Raising a lower bound one operator at a time: 4 electrons in 5 orbitals of Be₂ at 2.35 Å

Be₂, with its nuclei 2.35 Å apart along z. We keep 4 electrons in 5 atom-centred combinations of ROHF/cc-pVTZ orbitals of the triplet, and freeze the other 4. They are 1 = sp(Be1→Be2), 2 = sp(Be2→Be1), 3 = sp(Be2), 4 = sp(Be1), 5 = p(Be2).

Let a_p and b_p remove an up and a down electron from orbital p, and E_pq = a_p†a_q + b_p†b_q. Then H = Σ h_pq E_pq + ½ Σ (pq|rs) (E_pq E_rs − δ_qr E_ps) is defined by these rounded integrals, with h_pq = h_qp and (pq|rs) = (qp|rs) = (rs|pq). Any others are set to zero. That can drop small repulsion integrals, apart from their mean field, which we add to h. With that and the rounding, this H is only a model of the active space. Energies are in millihartree.
h11 = −1060, h22 = −1060, h33 = −890, h44 = −890, h55 = −911, h12 = −191, h13 = 67, h14 = −42, h23 = −42, h24 = 67, h34 = 3
(11|11) = 475, (11|22) = 313, (11|33) = 196, (11|44) = 301, (11|55) = 236, (22|22) = 475, (22|33) = 301, (22|44) = 196, (22|55) = 368, (33|33) = 417, (33|44) = 131, (33|55) = 331, (44|44) = 417, (44|55) = 156, (55|55) = 372
(12|12) = 6, (13|13) = 11, (14|14) = 9, (15|15) = 2, (23|23) = 9, (24|24) = 11, (25|25) = 61, (35|35) = 38
(11|12) = 2, (11|13) = −39, (11|14) = −20, (11|23) = −17, (11|24) = −9, (11|34) = 5, (22|12) = 2, (22|13) = −9, (22|14) = −17, (22|23) = −20, (22|24) = −39, (22|34) = 5, (33|12) = −7, (33|13) = 32, (33|14) = −6, (33|24) = −21, (44|12) = −7, (44|13) = −21, (44|23) = −6, (44|24) = 32, (55|12) = −3, (55|13) = 8, (55|14) = −8, (55|23) = 4, (55|24) = −27
(12|13) = −3, (12|14) = −2, (12|23) = −2, (12|24) = −3, (13|14) = 3, (13|23) = 2, (14|23) = 2, (14|24) = 2, (15|25) = 2, (15|35) = 2, (23|24) = 3, (25|35) = 27, (25|45) = −7, (35|45) = −3

E₀ is the lowest energy of this finite-basis H for N↑ = 3 up and N↓ = 1 down electrons. Write u_p = a_p†a_p and d_p = b_p†b_p for the occupations. ⟨H⟩ is linear in the moments, the expectation values of normal-ordered products, which make up the reduced density matrices (RDMs). As H is real, we can take the state to be real, so that a product and its adjoint have the same moment. Minimizing ⟨H⟩ over all values of the moments that meet a chosen set of necessary conditions is a semidefinite program, and gives a lower bound (the variational 2-RDM method, or bootstrap).

The N-representability conditions that we impose are:
- Sum rules: ⟨(N↑ − 3)X⟩ = ⟨(N↓ − 1)X⟩ = 0, where X is 1, a_p†a_q or b_p†b_q.
- Box bounds: a product of occupations has a moment between 0 and 1, and any other moment is within ±0.5.
- ⟨A†A⟩ ≥ 0 for each single operator A that is a product of one or two creators or annihilators.
- The square O†O has ⟨O†O⟩ ≥ 0 for every real combination O of the operators in a chosen basis, so that their moment matrix ⟨A†B⟩ is positive semidefinite. It has a block for each way of changing N↑ and N↓: a†a (with b†b and 1), a†b, b†a, aa, ba, bb, a†a†, a†b†, b†b†, a, b, a† and b†. Complete blocks give the P (pair), Q (hole pair) and G (particle–hole) conditions.

This H is small enough to diagonalize, so we do that first. To make a trial state, we take the main kets of the exact lowest state, and optimize and round their amplitudes. This trial state, which we don't normalize, gives an upper bound. In its kets, pq creates the singlet pair a_p†b_q† + a_q†b_p†, pp creates a_p†b_p†, and a lone p creates a_p†.
ψ = 100|12 3 4⟩ + 82|22 3 4⟩ + 80|11 3 4⟩ − 29|22 1 4⟩ + 26|11 2 3⟩ + 18|11 2 4⟩ − 18|22 1 3⟩ + 15|55 1 4⟩ − 14|33 1 4⟩ + 9|34 1 2⟩ + 9|44 2 3⟩ − 9|55 3 4⟩ + 8|55 2 4⟩ − 7|33 2 4⟩ + 3|13 2 4⟩ + 3|44 1 3⟩ + 3|55 1 3⟩
Its energy is U ≈ −2843.423, and its correlation energy, counted from the determinant of its most occupied natural orbitals, is 14.9. The orbitals hold 1.01, 1.03, 0.97, 0.97 and 0.02 electrons. By the gap we mean U minus the lower bound, and by a gain or loss a rise or fall of the lower bound. We also solve with complete blocks beforehand, and use that bound and E₀ to judge our progress and decide when to stop.

We start with the operators that act only within orbitals {1, 2}, {3, 5} or {4}:
Complete blocks: a, b, a†, b†
Block a†a: 1, u1, a1†a2, a2†a1, u2, u3, a3†a5, u4, a5†a3, u5, d1, b1†b2, b2†b1, d2, d3, b3†b5, d4, b5†b3, d5
Block a†b: a1†b1, a1†b2, a2†b1, a2†b2, a3†b3, a3†b5, a4†b4, a5†b3, a5†b5
Block b†a: b1†a1, b1†a2, b2†a1, b2†a2, b3†a3, b3†a5, b4†a4, b5†a3, b5†a5
Block aa: a2a1, a5a3
Block ba: b1a1, b2a1, b1a2, b2a2, b3a3, b5a3, b4a4, b3a5, b5a5
Block bb: b2b1, b5b3
Block a†a†: a1†a2†, a3†a5†
Block a†b†: a1†b1†, a1†b2†, a2†b1†, a2†b2†, a3†b3†, a3†b5†, a4†b4†, a5†b3†, a5†b5†
Block b†b†: b1†b2†, b3†b5†
The bound is then −3787.

At each step we look for single operators or small groups that would rule out the current minimizer, and shortlist them, mainly by cheap estimates that use ψ. We try each candidate by solving again, and keep the one that raises the bound most per operator. Those that we show or work through are picked afterwards: the winner, and a sample that favours large gains and violations. Choices are made before rounding, and ties or very near ties are broken arbitrarily. Gains, losses and computed bounds follow from the rounded gaps, so a very small gain or loss shows as zero. Moments, matrix entries, weights and other diagnostics are each rounded from unrounded values, so they can disagree in the last digits, or show as zero when small. Numbers are computed in floating point unless they are called proved. Proved bounds are rounded outwards, and the windows between them come from the printed numbers, as do percentages. By the minimizer we mean the optimal moments, taken near their analytic centre if they aren't unique.

The dual solution is a certificate: it writes ⟨H⟩ as the bound plus nonnegative terms, such as weighted squares. A term's slack is its value in ψ, so the slacks add up to the gap and show where the bound, or ψ, falls short. In a tight certificate, an operator's square can therefore have a large weight only if the operator nearly annihilates ψ. A certificate's split into squares isn't unique, so squares that we quote in different places can come from different splits.

Step 1. The gap is 944. We try 31 candidates, and show 13.
Terms with most slack, taking at most one from each block: 106(0.5 + ⟨d4a2†a4⟩) has 53; 99(0.5 + ⟨u4b2†b4⟩) has 53.
(a) The minimizer has ⟨d4a2†a4⟩ = −0.5 (0.00 in ψ; coefficient 64 in ⟨H⟩, counting every term with this moment), ⟨u2d4⟩ = 0.08 and ⟨u4d4⟩ = 0. For O = b4a4 + 0.9 b4a2,
⟨O†O⟩ = ⟨u4d4⟩ + 0.81⟨u2d4⟩ + 1.8⟨d4a2†a4⟩ = 0.00 + 0.06 − 0.90 = −0.84, against 0.005 in ψ.
Adding b4a2 would constrain ⟨d4a2†a4⟩, ⟨u2b2†b4⟩, ⟨u2b1†b4⟩, ⟨a2†b4†b5a5⟩ and 2 more, whose box-bound terms have slack 53 + 20 + 10 + 7 + 5 = 95. It gains 95.
(b) The minimizer has ⟨d1b2†b4⟩ = −0.5 (0.00 in ψ; coefficient −14 in ⟨H⟩), ⟨u4b1†b4⟩ = −0.5 (0.03 in ψ; coefficient 0 in ⟨H⟩), ⟨u4⟩ = 0.92, ⟨d2⟩ = 0.44, ⟨d4⟩ = 0.08, ⟨d1d2⟩ = 0, ⟨d1d4⟩ = 0, ⟨b2†b4⟩ = 0.17 and ⟨u4b1†b2⟩ = 0.43. For O = b1†b4 − 0.8 b1†b2 + 0.5 u4,
⟨O†O⟩ = [⟨d4⟩ − ⟨d1d4⟩] + 0.64[⟨d2⟩ − ⟨d1d2⟩] + 0.25⟨u4⟩ − 1.6[⟨b2†b4⟩ − ⟨d1b2†b4⟩] + ⟨u4b1†b4⟩ − 0.8⟨u4b1†b2⟩ = 0.08 + 0.28 + 0.23 − 1.07 − 0.50 − 0.34 = −1.32, against 0.18 in ψ.
Adding b1†b4 would constrain ⟨u1b1†b4⟩, ⟨d1b2†b4⟩, ⟨u2b1†b4⟩, ⟨u4b1†b4⟩ and 5 more, whose box-bound terms have slack 14 + 13 + 10 + 6 + 14 = 57. It gains 54.
(c) The minimizer has ⟨d4a1†a3⟩ = 0.5 (0.00 in ψ; coefficient −42 in ⟨H⟩), ⟨u5a1†a3⟩ = −0.5 (0.00 in ψ; coefficient 12 in ⟨H⟩), ⟨u1⟩ = 0.55, ⟨u5⟩ = 0.09, ⟨u1u3⟩ = 0.48 and ⟨u5d4⟩ = 0.07. For O = a3†a1 + 0.7 u5 − 0.7 d4,
⟨O†O⟩ = [⟨u1⟩ − ⟨u1u3⟩] + 0.49⟨u5⟩ + 0.49⟨d4⟩ + 1.4⟨u5a1†a3⟩ − 1.4⟨d4a1†a3⟩ − 0.98⟨u5d4⟩ = 0.07 + 0.04 + 0.04 − 0.70 − 0.70 − 0.07 = −1.32, against 0.05 in ψ.
Adding a3†a1 would constrain ⟨d3a1†a3⟩, ⟨d1a1†a3⟩, ⟨u4a1†a3⟩, ⟨d5a1†a3⟩ and 4 more, whose box-bound terms have slack 41 + 33 + 17 + 17 + 32 = 140. It gains 142.
Gains from other candidates: a1†a3 → 118; a2†a3, a3†a2 and b1†b4 → 130; a2†a4 → 86; a2†a5 → 67; a5†a2 → 46; b1†b3 → 130; b2†b4 → 122; b3†b1 → 114; a4†b2 → 104; a4†b2† → 100.
We keep a3†a1, which moves an electron from sp(Be1→Be2) to sp(Be2).

In tables, O combines the new operators, and perhaps some already in the basis, so that its square has a negative average at the minimizer.

Step 2. The gap is 802. We try 31 candidates, and show 11.
Slack in each block or other part of the certificate, leaving out any that rounds to zero: box bounds 773, single operators 1, a†a 7, a†b 2, ba 7, a†b† 1, a 3, b 6, a† 2.
The off-diagonal moments that lower the minimizer's energy most, relative to ψ, are ⟨d2a2†a4⟩ = 0.5 (−0.05 in ψ; coefficient −78 in ⟨H⟩), ⟨u2b2†b4⟩ = 0.5 (0.03 in ψ; coefficient −78 in ⟨H⟩) and ⟨u1b1†b3⟩ = 0.5 (0.04 in ψ; coefficient −78 in ⟨H⟩).
The minimizer has ⟨d5a2†a3⟩ = −0.5 (0.00 in ψ; coefficient 8 in ⟨H⟩), ⟨d5⟩ = 0.02, ⟨u2d5⟩ = 0.00 and ⟨u3d5⟩ = 0.01. For O = a2†b5 − a3†b5,
⟨O†O⟩ = [⟨d5⟩ − ⟨u2d5⟩] + [⟨d5⟩ − ⟨u3d5⟩] + 2⟨d5a2†a3⟩ = 0.02 + 0.01 − 1.00 = −0.97, against 0.01 in ψ.
Adding a2†b5 would constrain ⟨a2†b3†b5a5⟩ and ⟨d5a2†a3⟩, whose box-bound terms have slack 27 + 10 = 37. It gains 35.
Other candidates:
add | O | ⟨O†O⟩ | in ψ | gain
a2†a5, b4†b5 | a2†a5 + b3†b5 − b4†b5 | −2.9 | 0.03 | 79
a4†a2 | a4†a2 + 0.7 d1 − 0.7 b1†b2 | −1.3 | 0.06 | 108
a5†a2 | b3†b5 + 0.7 a5†a2 | −0.46 | 0.26 | 46
b1†b3 | b1†b3 + 0.7 u5 − 0.7 d4 | −1.3 | 0.02 | 131
b1†b4 | b1†b4 − 0.8 b1†b2 + 0.5 u4 | −1.3 | 0.18 | 57
b2†b4 | b2†b4 − 0.7 u3 + 0.7 u4 | −1.3 | 0.04 | 121
b4†b2 | b4†b2 − 0.7 u3 + 0.7 u4 − 0.7 d3 | −1.6 | 0.53 | 98
a4†b2 | a4†b2 − 0.9 a4†b4 | −1.1 | <0.01 | 104
b2a5 | b5a3 + b2a5 | −1.0 | <0.01 | 36
a4†b2† | a4†b4† + 0.9 a4†b2† | −1.1 | 0.04 | 101
We keep b1†b3, which moves an electron from sp(Be2) to sp(Be1→Be2). The new certificate has b1†b3 in the square of d3 + 0.93 b1†b3 − 0.82 u1 + 0.42 u3 + …, with weight 62, and its cross terms with b1†b3 supply 48 of the coefficient 64 of ⟨u3b1†b3⟩ in ⟨H⟩.

Step 3. The gap is 671. We try 30 candidates, and show 7.
(a) The minimizer has ⟨u4b2†b4⟩ = −0.5 (0.03 in ψ; coefficient 64 in ⟨H⟩), ⟨u3b2†b4⟩ = 0.5 (0.03 in ψ; coefficient −42 in ⟨H⟩), ⟨u3⟩ = 0.89, ⟨u4⟩ = 0.91, ⟨d4⟩ = 0.09, ⟨u3u4⟩ = 0.84 and ⟨d2d4⟩ = 0. For O = b2†b4 − 0.7 u3 + 0.7 u4,
⟨O†O⟩ = [⟨d4⟩ − ⟨d2d4⟩] + 0.49⟨u3⟩ + 0.49⟨u4⟩ − 1.4⟨u3b2†b4⟩ + 1.4⟨u4b2†b4⟩ − 0.98⟨u3u4⟩ = 0.09 + 0.44 + 0.45 − 0.70 − 0.70 − 0.82 = −1.24, against 0.04 in ψ.
Adding b2†b4 would constrain ⟨u4b2†b4⟩, ⟨u2b2†b4⟩, ⟨d1b2†b4⟩, ⟨u5b2†b4⟩ and 6 more, whose box-bound terms have slack 51 + 21 + 13 + 10 + 25 = 120. It gains 121.
(b) The minimizer has ⟨d1b2†b4⟩ = −0.5 (0.00 in ψ; coefficient −14 in ⟨H⟩), ⟨u4b1†b4⟩ = −0.5 (0.03 in ψ; coefficient 0 in ⟨H⟩), ⟨d2⟩ = 0.40, ⟨d1d2⟩ = 0, ⟨d1d4⟩ = 0, ⟨b2†b4⟩ = 0.17 and ⟨u4b1†b2⟩ = 0.40. For O = b1†b4 − 0.8 b1†b2 + 0.5 u4,
⟨O†O⟩ = [⟨d4⟩ − ⟨d1d4⟩] + 0.64[⟨d2⟩ − ⟨d1d2⟩] + 0.25⟨u4⟩ − 1.6[⟨b2†b4⟩ − ⟨d1b2†b4⟩] + ⟨u4b1†b4⟩ − 0.8⟨u4b1†b2⟩ = 0.09 + 0.26 + 0.23 − 1.07 − 0.50 − 0.32 = −1.31, against 0.18 in ψ.
Adding b1†b4 would constrain ⟨u1b1†b4⟩, ⟨d1b2†b4⟩, ⟨u2b1†b4⟩, ⟨u4b1†b4⟩ and 6 more, whose box-bound terms have slack 14 + 13 + 10 + 6 + 17 = 60. It gains 57.
Gains from other candidates: b2†b3 → 61; b4†b2 → 101; b4a1 → 38; b2a5 → 36; a4†b2† → 98.
We keep b2†b4, which moves an electron from sp(Be1) to sp(Be2→Be1).

Step 4. The gap is 550. We try 31 candidates, and show 7.
Off the diagonal, the energy is lowered most by ⟨d2a2†a4⟩ = 0.5 (−0.05 in ψ; coefficient −78 in ⟨H⟩), ⟨d4a2†a4⟩ = −0.5 (0.00 in ψ; coefficient 64 in ⟨H⟩) and ⟨d5a2†a4⟩ = 0.5 (0.00 in ψ; coefficient −54 in ⟨H⟩).
The minimizer has ⟨d4b2†b3⟩ = −0.5 (0.00 in ψ; coefficient −12 in ⟨H⟩), ⟨d5b2†b3⟩ = 0.49 (0.00 in ψ; coefficient −46 in ⟨H⟩), ⟨d3⟩ = 0.07, ⟨d4⟩ = 0.10, ⟨d5⟩ = 0.03, ⟨d2d3⟩ = 0 and ⟨d4d5⟩ = 0. For O = b2†b3 + 0.7 d4 − 0.7 d5,
⟨O†O⟩ = [⟨d3⟩ − ⟨d2d3⟩] + 0.49⟨d4⟩ + 0.49⟨d5⟩ + 1.4⟨d4b2†b3⟩ − 1.4⟨d5b2†b3⟩ − 0.98⟨d4d5⟩ = 0.07 + 0.05 + 0.01 − 0.70 − 0.69 + 0.00 = −1.26, against 0.02 in ψ.
Adding b2†b3 would constrain ⟨d4b2†b3⟩, ⟨u2b2†b3⟩, ⟨u5b2†b3⟩, ⟨u1b2†b3⟩ and 3 more, whose box-bound terms have slack 17 + 13 + 10 + 10 + 10 = 60. It gains 60.
Other candidates:
add | O | ⟨O†O⟩ | in ψ | gain
a2†a3 | a2†a3 + 0.7 b2†b4 + 0.7 d3 + 0.7 d5 | −1.6 | 0.49 | 56
a4†a2 | a4†a2 + 0.7 d1 − 0.7 b1†b2 | −1.3 | 0.06 | 109
b1†b4 | b1†b4 − 0.6 a1†a2 − 0.6 u2 + 0.6 u3 | −1.6 | 0.03 | 41
b5†b2 | b5†b2 + 0.9 a3†a5 + 0.9 b5†b3 | −1.2 | 0.51 | 32
b2a5 | b5a3 + b2a5 | −1.0 | <0.01 | 37
a4†b2† | a4†b2† − 0.8 a2†b2† − 0.6 a2†b1† | −1.4 | 0.03 | 36
We keep a4†a2, which moves an electron from sp(Be2→Be1) to sp(Be1).

Step 5. The gap is 441. We try 31 candidates, and show 10.
Terms with most slack: 54(0.5 + ⟨a2†b5†b3a5⟩) has 27; 54(0.5 + ⟨a3†b5†b2a5⟩) has 27; 54(0.5 + ⟨a2†b3†b5a5⟩) has 27.
(a) The minimizer has ⟨d3b1†b4⟩ = −0.5 (0.00 in ψ; coefficient −12 in ⟨H⟩), ⟨a1†b1†b4a3⟩ = −0.5 (0.00 in ψ; coefficient 6 in ⟨H⟩), ⟨u1⟩ = 0.54, ⟨d3⟩ = 0.08, ⟨d4⟩ = 0.12, ⟨u1u3⟩ = 0.42, ⟨d1d4⟩ = 0 and ⟨d3a1†a3⟩ = −0.02. For O = b1†b4 + 0.7 a3†a1 + 0.7 d3,
⟨O†O⟩ = [⟨d4⟩ − ⟨d1d4⟩] + 0.49[⟨u1⟩ − ⟨u1u3⟩] + 0.49⟨d3⟩ + 1.4⟨a1†b1†b4a3⟩ + 1.4⟨d3b1†b4⟩ + 0.98⟨d3a1†a3⟩ = 0.12 + 0.06 + 0.04 − 0.70 − 0.70 − 0.02 = −1.20, against 0.02 in ψ.
Adding b1†b4 would constrain ⟨u1b1†b4⟩, ⟨u4b1†b4⟩, ⟨u2b1†b4⟩, ⟨a1†b1†b4a3⟩ and 4 more, whose box-bound terms have slack 12 + 8 + 8 + 3 + 8 = 39. It gains 41.
(b) The minimizer has ⟨d5a2†a3⟩ = −0.5 (0.00 in ψ; coefficient 8 in ⟨H⟩), ⟨u2d5⟩ = 0.01 and ⟨u3d5⟩ = 0.02. For O = b5a2 + b5a3,
⟨O†O⟩ = ⟨u2d5⟩ + ⟨u3d5⟩ + 2⟨d5a2†a3⟩ = 0.01 + 0.02 − 1.00 = −0.97, against less than 0.01 in ψ.
Adding b5a2 would constrain ⟨a2†b5†b3a5⟩ and ⟨d5a2†a3⟩, whose box-bound terms have slack 27 + 10 = 37. It gains 36.
(c) The minimizer has ⟨d5b2†b3⟩ = 0.49 (0.00 in ψ; coefficient −46 in ⟨H⟩), ⟨a2†b2†b3a4⟩ = −0.5 (−0.01 in ψ; coefficient 6 in ⟨H⟩), ⟨u2⟩ = 0.52, ⟨d5⟩ = 0.03, ⟨u2u4⟩ = 0.38, ⟨d2d3⟩ = 0 and ⟨d5a2†a4⟩ = 0.02. For O = b2†b3 − 0.8 d5 + 0.7 a4†a2,
⟨O†O⟩ = [⟨d3⟩ − ⟨d2d3⟩] + 0.64⟨d5⟩ + 0.49[⟨u2⟩ − ⟨u2u4⟩] − 1.6⟨d5b2†b3⟩ + 1.4⟨a2†b2†b3a4⟩ − 1.12⟨d5a2†a4⟩ = 0.08 + 0.02 + 0.07 − 0.78 − 0.70 − 0.02 = −1.33, against 0.02 in ψ.
Adding b2†b3 would constrain ⟨d4b2†b3⟩, ⟨u2b2†b3⟩, ⟨u5b2†b3⟩, ⟨u1b2†b3⟩ and 4 more, whose box-bound terms have slack 17 + 13 + 10 + 10 + 13 = 63. It gains 63.
Gains from other candidates: a2†a3 → 55; b3†b2 → 57; a2†b5 → 35; a3†b1 and a3†b4 → 31; a5†b2 → 32; b2a5 → 37; a5†b2† → 21.
We keep b2†b3, which moves an electron from sp(Be2) to sp(Be2→Be1). The new certificate has b2†b3 in the square of d2 − 0.96 b2†b3 − 0.73 b2†b1 − 0.85 + …, with weight 58.

Step 6. The gap is 378. We try 30 candidates.
Off the diagonal, the energy is lowered most by ⟨a2†b5†b3a5⟩ = −0.5 (0.00 in ψ; coefficient 54 in ⟨H⟩), ⟨a3†b5†b2a5⟩ = −0.5 (0.00 in ψ; coefficient 54 in ⟨H⟩) and ⟨a2†b3†b5a5⟩ = −0.5 (−0.01 in ψ; coefficient 54 in ⟨H⟩).
As a check, we then solve for each operator not yet in block a†a, with these gains: a1†a3 → 4; a1†a4 → 43; a1†a5 → 4; a2†a3 → 55; a2†a4 → 8; a2†a5 → 62; a3†a2 → 59; a3†a4 → 14; a4†a1 → 39; a4†a3 → 22; a4†a5 → 6; a5†a1 → 3; a5†a2 → 45; a5†a4 → 5; b1†b4 → 44; b1†b5 → 3; b2†b5 → 44; b3†b1 → 3; b3†b2 → 4; b3†b4 → 12; b4†b1 → 37; b4†b2 → 4; b4†b3 → 14; b4†b5 → 6; b5†b1 → 2; b5†b2 → 21; b5†b4 → 5.
And for each not yet in block a†b: a1†b3 → 3; a1†b4 → 20; a1†b5 → 2; a2†b3 → 30; a2†b4 → 16; a2†b5 → 35; a3†b1 → 18; a3†b2 → 44; a3†b4 → 11; a4†b1 → 21; a4†b2 → 20; a4†b3 → 11; a4†b5 → 3; a5†b1 → 2; a5†b2 → 24; a5†b4 → 3.
The best of these is also the best of our candidates. We keep a2†a5, which moves an electron from p(Be2) to sp(Be2→Be1). Since a2†a5 takes an electron from the nearly empty p(Be2), it nearly annihilates ψ, and its square averages to only 0.0088 there. The new certificate has a2†a5 in the square of b3†b5 + b5†b3 + 0.99 a2†a5 + 0.63 a3†a5 + …, with weight 27, and its cross terms with a2†a5 supply all of the coefficient 54 of ⟨a2†b5†b3a5⟩ in ⟨H⟩.

Step 7. The gap is 316. We try 30 candidates, and show 10.
Terms with most slack: 54(0.5 + ⟨a3†b5†b2a5⟩) has 27; 54(0.5 + ⟨a3†b2†b5a5⟩) has 24.
add | O | ⟨O†O⟩ | in ψ | gain
a2†a3 | a2†a3 + 0.9 d5 + 0.8 b2†b4 | −1.3 | 0.48 | 49
a3†a2 | a3†a2 + 0.8 d5 + 0.7 b2†b4 | −1.3 | 0.05 | 45
a4†a1 | a4†a1 + 0.7 b2†b3 + 0.7 d4 | −1.2 | 0.05 | 38
b1†b4 | b1†b4 + 0.8 b1†b3 − 0.5 a1†a2 + 0.5 u3 | −1.8 | 0.18 | 45
b2†b5 | b2†b5 + 0.8 a3†a5 | −0.57 | 0.016 | 56
b4†b3 | b4†b3 − 0.8 b1†b3 − 0.6 d1 | −1.1 | 0.24 | 15
a3†b4 | a3†b4 − 0.7 a2†b1 + 0.7 a5†b5 | −1.4 | 0.09 | 11
a5†b2 | a3†b5 − 0.8 a5†b2 | −0.61 | 0.23 | 25
b2a5 | b5a3 + b2a5 | −0.93 | 0.003 | 27
a5†b2† | a3†b5† + a5†b2† | −0.45 | 0.52 | 12
We keep b2†b5, which moves an electron from p(Be2) to sp(Be2→Be1). Since b2†b5 takes an electron from the nearly empty p(Be2), it nearly annihilates ψ, and its square averages to only 0.011 there. The new certificate has b2†b5 in the square of b2†b5 + 0.45 a2†a5 + 0.4 b5†b3 + 0.24 a3†a5 + …, with weight 115, and its cross terms with b2†b5 supply all of the coefficient 54 of ⟨a3†b5†b2a5⟩ in ⟨H⟩.

Step 8. The gap is 259.9. We try 30 candidates, and show 11.
(a) The minimizer has ⟨d4a1†a4⟩ = −0.5 (0.00 in ψ; coefficient 0 in ⟨H⟩), ⟨d4⟩ = 0.16 (0.00 in ψ), ⟨u1⟩ = 0.52, ⟨u4⟩ = 0.81, ⟨u1d4⟩ = 0.08, ⟨u4d4⟩ = 0.00 and ⟨a1†a4⟩ = 0.23. For O = a4†b4† + 0.8 a1†b4†,
⟨O†O⟩ = [1 − ⟨u4⟩ − ⟨d4⟩ + ⟨u4d4⟩] + 0.64[1 − ⟨u1⟩ − ⟨d4⟩ + ⟨u1d4⟩] + 1.6[⟨d4a1†a4⟩ − ⟨a1†a4⟩] = 0.03 + 0.26 − 1.17 = −0.88, against 0.14 in ψ.
Adding a1†b4† would constrain ⟨u1b1†b4⟩, ⟨d4a1†a4⟩ and ⟨a1†b4†b1a2⟩, whose box-bound terms have slack 12 + 8 + 2 = 22. It gains 16.7.
(b) The minimizer has ⟨u5a1†a4⟩ = 0.5 (0.00 in ψ; coefficient −16 in ⟨H⟩), ⟨u5⟩ = 0.42, ⟨u1u4⟩ = 0.42 and ⟨u5d4⟩ = 0.16. For O = a1†a4 + d4 − 0.7 u5,
⟨O†O⟩ = [⟨u4⟩ − ⟨u1u4⟩] + ⟨d4⟩ + 0.49⟨u5⟩ + 2⟨d4a1†a4⟩ − 1.4⟨u5a1†a4⟩ − 1.4⟨u5d4⟩ = 0.39 + 0.16 + 0.21 − 1.00 − 0.70 − 0.22 = −1.16, against 0.47 in ψ.
Adding a1†a4 would constrain ⟨d1a1†a4⟩, ⟨d2a1†a4⟩, ⟨d4a1†a4⟩, ⟨a1†b3†b1a4⟩ and 5 more, whose box-bound terms have slack 10 + 8 + 8 + 3 + 10 = 39. It gains 42.6.
(c) The minimizer has ⟨d5a2†a3⟩ = −0.5 (0.00 in ψ; coefficient 8 in ⟨H⟩), ⟨a2†b4†b2a3⟩ = −0.5 (0.00 in ψ; coefficient 6 in ⟨H⟩), ⟨u3⟩ = 0.74, ⟨d5⟩ = 0.04, ⟨u2u3⟩ = 0.40, ⟨d2d4⟩ = 0 and ⟨d5b2†b4⟩ = −0.04. For O = a2†a3 + 0.9 d5 + 0.8 b2†b4,
⟨O†O⟩ = [⟨u3⟩ − ⟨u2u3⟩] + 0.81⟨d5⟩ + 0.64[⟨d4⟩ − ⟨d2d4⟩] + 1.8⟨d5a2†a3⟩ + 1.6⟨a2†b4†b2a3⟩ + 1.44⟨d5b2†b4⟩ = 0.34 + 0.03 + 0.10 − 0.90 − 0.80 − 0.06 = −1.29, against 0.48 in ψ.
Adding a2†a3 would constrain ⟨d2a2†a3⟩, ⟨d1a2†a3⟩, ⟨d5a2†a3⟩, ⟨d3a2†a3⟩ and 3 more, whose box-bound terms have slack 12 + 10 + 10 + 6 + 7 = 45. It gains 48.1.
Gains from other candidates: a3†a2 → 45.4; a4†a1 → 37.4; b1†b4 → 44.5; b4†b1 → 37.0; a2†b5 → 10.3; a3†b1 and a3†b4 → 33.2; b4a1 → 23.5; b5a2 → 10.3.
We keep a2†a3, which moves an electron from sp(Be2) to sp(Be2→Be1). The new certificate has a2†a3 in the square of u2 − 0.77 a2†a3 − 0.7 u3 + 0.59 d2 + …, with weight 31, and its cross terms with a2†a3 supply −28 of the coefficient −40 of ⟨d2a2†a3⟩ in ⟨H⟩.

Step 9. The gap is 211.8. We try 30 candidates, and show 9.
Slack by part: box bounds 175, single operators 1, a†a 25, ba 4, a†b† 1, a 3, b 1, a† 2.
Off the diagonal, the energy is lowered most by ⟨u1b1†b4⟩ = 0.5 (0.01 in ψ; coefficient −40 in ⟨H⟩), ⟨d1a1†a4⟩ = 0.5 (0.07 in ψ; coefficient −40 in ⟨H⟩) and ⟨u2b1†b4⟩ = 0.5 (0.03 in ψ; coefficient −34 in ⟨H⟩).
add | O | ⟨O†O⟩ | in ψ | gain
a1†a4 | a1†a4 + 0.7 d3 + 0.7 d4 − 0.6 u5 | −1.5 | 0.47 | 45.6
a4†a1 | a4†a1 + 0.6 d3 + 0.6 d4 − 0.5 u5 | −1.5 | 0.04 | 39.9
b1†b4 | b1†b4 + 0.8 b1†b3 − 0.6 a1†a2 + 0.5 u3 | −1.9 | 0.18 | 46.0
b4†b1 | b4†b1 − 0.7 a1†a2 − 0.7 a2†a1 + 0.7 u3 | −1.6 | 0.52 | 38.1
b4†b3 | b4†b3 − 0.8 b1†b3 + 0.5 u1 | −1.1 | 0.12 | 13.7
a4†b2 | a4†b2 + a5†b5 | −1.0 | 0.01 | 20.0
b3a1, b4a1, b1a4 | b1a1 − b3a1 − b4a1 − 0.8 b1a4 | −3.4 | 0.34 | 53.2
b4a2 | b5a5 − 0.9 b4a2 | −0.81 | 0.020 | 16.4
a1†b4† | a4†b4† + 0.8 a1†b4† | −0.88 | 0.14 | 16.8
We keep b1†b4, which moves an electron from sp(Be1) to sp(Be1→Be2).

Steps 10 to 34, showing only what we keep:
step | gap | add | O | ⟨O†O⟩ | in ψ | gain
10 | 165.8 | a1†a4 | a1†a4 + 0.8 d4 + 0.7 d3 − 0.6 u5 | −1.6 | 0.48 | 45.3
11 | 120.5 | a4†a5 | a4†a5 − 0.8 b2†b5 − 0.8 b3†b5 | −1.4 | 0.01 | 13.6
12 | 106.9 | a3†a2 | a3†a2 + 0.7 b1†b4 + 0.7 b2†b4 | −1.2 | 0.05 | 13.6
13 | 93.3 | b4†b5 | b4†b5 − 0.9 a2†a5 | −0.78 | 0.018 | 12.5
14 | 80.8 | a3†a4 | a3†a4 + 0.6 d1 + 0.6 d2 | −0.80 | 0.43 | 12.4
15 | 68.4 | b4†b3 | b4†b3 + 0.6 u1 + 0.6 u2 − 0.5 u4 | −1.3 | 0.08 | 9.5
16 | 58.9 | a4†a1 | a4†a1 + b1†b3 | −0.83 | 0.052 | 8.4
17 | 50.5 | b4a2 | b4a2 − b5a5 | −0.93 | 0.021 | 7.5
18 | 43.0 | b2a4 | b5a5 − 0.7 b2a4 | −0.48 | 0.24 | 8.4
19 | 34.6 | a1†a3 | b1†b4 + 0.7 a1†a3 | −0.42 | 0.23 | 7.1
20 | 27.49 | a5†a1 | b3†b5 + 0.7 a5†a1 | −0.45 | 0.27 | 5.11
21 | 22.38 | b3†b2 | b1†b4 + 0.7 b3†b2 | −0.43 | 0.25 | 5.06
22 | 17.32 | b5†b1 | a3†a5 + 0.7 b5†b1 | −0.40 | 0.16 | 3.90
23 | 13.42 | b3†b1 | b3†b1 − b3†b2 − 0.7 a2†a1 + 0.7 u2 − 0.7 a4†a2 | −0.14 | 0.072 | 2.84
24 | 10.58 | b1a4 | b5a5 + 0.8 b1a4 − 0.6 b2a4 | −0.20 | 0.035 | 1.88
25 | 8.70 | b2a3 | b5a5 + 0.3 b2a3 + 0.2 b2a1 | −0.025 | 0.014 | 1.52
26 | 7.18 | b4a1 | b4a1 + b5a5 | −0.13 | 0.012 | 1.24
27 | 5.94 | a3†b1 | a3†b1 − a5†b5 | −0.72 | 0.009 | 0.99
28 | 4.95 | a2†a4 | a2†a4 + b2†b3 + 0.9 a1†a4 + 0.9 b1†b3 | −0.18 | 0.049 | 0.87
29 | 4.08 | b4a3 | b4a3 − 0.9 b5a5 | −0.15 | 0.019 | 0.58
30 | 3.50 | b4†b2 | b4†b3 + 0.7 d4 − 0.4 u5 − 0.2 b4†b2 + 0.1 a2†a3 | −0.010 | 0.0086 | 0.41
31 | 3.09 | a3†b2 | a3†b2 − a5†b5 + 0.3 a2†b2 | −0.028 | <0.0001 | 0.38
32 | 2.709 | b4†b1 | (no short one found with round coefficients and a sizeable violation) | – | – | 0.289
33 | 2.420 | a4†a3 | a4†a3 − b2†b3 + 0.2 a1†a3 + 0.2 d2 | −0.022 | 0.0072 | 0.285
34 | 2.135 | a2†b3 | a5†b5 − 0.7 a2†b3 | −0.011 | 0.0027 | 0.122

With 34 operators added, the bound is −2845.436 and the gap is 2.013. We stop here to keep the program small.

Gains from completing one block: a†a → 0.666; a†b → 1.683; b†a → 0.629; aa → 0.042; ba → 1.292; bb → 0.293; a†a† → 0.206; a†b† → 0.632; b†b† → 0.000.
Completing every block, which gives all of P, Q and G, would leave a gap of 0.087. Adding the T1 and T2 conditions as well, ⟨O†O + OO†⟩ ≥ 0 for every cubic O, would leave 0.086.

To see which of the first 18 choices still matter, we take each out of the final basis in turn:
operators | gain when added | loss if removed now
a3†a1 | 142 | 2.02
b1†b3 | 131 | 1.13
b2†b4 | 121 | 0.185
a4†a2 | 109 | 1.11
b2†b3 | 63 | 1.53
a2†a5 | 62 | 33.7
b2†b5 | 56 | 7.20
a2†a3 | 48.1 | 1.08
b1†b4 | 46.0 | 1.12
a1†a4 | 45.3 | 1.11
a4†a5 | 13.6 | 13.03
a3†a2 | 13.6 | 0.886
b4†b5 | 12.5 | 9.97
a3†a4 | 12.4 | 0.182
b4†b3 | 9.5 | 10.01
a4†a1 | 8.4 | 0.301
b4a2 | 7.5 | 7.20
b2a4 | 8.4 | 6.92

A cheaper search takes the candidate with the highest score per operator at each step, without trying the others. Let −v be the lowest eigenvalue that the candidate's block would have at the minimizer, and s the average in ψ of that eigenvector's square. From the same start, each score picks up to 13 operators, and stops sooner if it finds no candidate that fits. These are its picks, and the gap after each:
By the violation v: b1†b4 → 890; a3†a1 → 745; b2†b3 → 683; a4†a1 → 635; b1†b3 → 500; a3†a2 → 440; b2†b4 → 333; a4†a2 → 231.3; a4†b3 → 220.3; a3†b4 → 202.7; a5†b4 → 193.6; a4†b5 → 185.6; a2†b5 → 154.1.
By the relative violation v/(v + s): b4b1 → 931; b3b1 → 931; b5b1 → 918; b3b2 → 904; b4b2 → 895; b5b2 → 878; b4b3 → 873; b5a2 → 836; a2†b3 → 806; b4a5 → 796; a1†a3† → 792; a2†a4† → 786; a1†b3 → 693.
By their product v²/(v + s): b1†b4 → 890; a3†a1 → 745; b2†b3 → 683; a4†a1 → 635; b1†b3 → 500; a3†a2 → 440; b2†b4 → 333; a4†a2 → 231.3; a4†b3 → 220.3; a3†b4 → 202.7; a5†b4 → 193.6; a4†b5 → 185.6; a2†b5 → 154.1.
The search above left 80.8 after 13 operators.

The sum-of-squares certificate for the conditions that we chose, rounded to rational numbers and verified in exact arithmetic, proves E₀ ≥ −2845.437. These are some of its main squares:
weight | operator | slack
292 | d3 + 0.79 d5 + 0.74 d2 − 0.71 u4 + … | 0.24
174 | b1a1 − 0.51 b1a2 − 0.42 b2a1 − 0.26 b1a4 + … | 0.02
125 | d2 − 0.53 b2†b1 + 0.45 d1 − 0.4 b2†b3 + … | 0.15
120 | u2 + 0.49 u1 − 0.41 a2†a3 − 0.76 + … | 0.25
98 | b2a2 − 0.6 b2a1 − 0.23 b1a2 − 0.23 b2a3 + … | 0.01
62 | b1†b2 − 0.7 a1†a2 − 0.69 d1 + 0.56 a3†a2 + … | 0.04
The operator b1a1 − b2a1 takes an electron from the antibonding combination of sp(Be1→Be2) and sp(Be2→Be1), φ1 − φ2 (where φ_p is orbital p), which holds only 0.011 down electrons. So its square averages to only 0.016 in ψ, against 0.21 for b1a1 alone.
The operator d2 − b2†b1 takes an electron from the antibonding combination of sp(Be2→Be1) and sp(Be1→Be2), φ2 − φ1, which holds only 0.011 down electrons. So its square averages to only 0.023 in ψ, against 0.50 for d2 alone.
The operator b2a2 − b2a1 takes an electron from the antibonding combination of sp(Be2→Be1) and sp(Be1→Be2), φ2 − φ1, which holds only 0.08 up electrons. So its square averages to only 0.074 in ψ, against 0.22 for b2a2 alone.

With the trial state, we have proved −2845.437 ≤ E₀ ≤ −2843.423, a window of 2.014, or 14% of ψ's correlation energy. Our earlier diagonalization gave E₀ ≈ −2843.509, so the lower bound is off by 1.928 and the upper by 0.086.